Ground state of 3 logarithmic charges on the half-line x > −1 beside 2 fixed charges

3 classical unit charges move on the half-line x > −1, with the pair energy −ln|x − x′|. Each also has the energy U(x) = x − (3/2) ln|x + 1| − 5 ln|x|, from a uniform field, a charge 3/2 fixed at −1 and a charge 5 fixed at 0. Find the lowest energy E₀, and how many charges lie on each side of 0.

Bounds, including the cost of any other n, are rounded outwards (lower ones down, upper ones up). Gaps come from the printed bounds.

With the order fixed, and the number n of charges left of 0, every term is convex, so the energy lies above its tangent plane and a stationary point is that sector's minimum. Following Stieltjes, let y = Π(x − x_i). The force on x_i from the other mobile charges is y″/(2y′), and must equal U′ = 1 − (3/2)/(x + 1) − 5/x. So (x² + x)y″ + (−2x² + 11x + 10)y′ vanishes at all 3 zeros of y, and is a multiple of y. The leading power fixes the factor as −6x + λ, with λ still free.

Moving −6xy to the left leaves a tridiagonal eigenvalue problem for λ:
1 ↦ 6x
x ↦ 4x² + 11x + 10
x² ↦ 2x³ + 24x² + 22x
x³ ↦ 39x³ + 36x²
The leading minors of λ minus this matrix, by the three-term recursion, are
λ
λ² − 11λ − 60
λ³ − 35λ² + 116λ + 1440
λ⁴ − 74λ³ + 1409λ² − 2292λ − 51840

The last has 4 real roots. Each gives a y with a different n, as isolating its zeros in interval arithmetic shows, so every sector is covered. Σx and E use the unrounded zeros.
λ | Σx | zeros | n | E, at least
−4.784 | 21.892 | 4.13, 6.96, 10.803 | 0 | −20.349836
9.724 | 14.638 | −0.8, 5.722, 9.716 | 1 | −13.9512
25.702 | 6.649 | −0.869, −0.649, 8.167 | 2 | −2.5557
43.359 | −2.179 | −0.904, −0.747, −0.529 | 3 | 14.0285
Each sector attains its E, so −20.349836 ≤ E₀ ≤ −20.349835, with n = 0. Any other n costs at least 6.3 more. For n = 0, y ≈ x³ − 21.89x² + 148.5x − 310.5.

Cluster bounds, for comparison. Averaging over all subsets of m charges, E is 6/(m(m − 1)) times the mean energy of a subset in the weaker field tU, with t = (m − 1)/2. The same equation gives a subset's minimum. The last column is the gap per pair, relative to the unit coupling.
m | t | best positions | minimum | factor | lower bound | gap
2 | 1/2 | 4.562, 10.032 | −7.04870 | 3 | −21.147 | 27%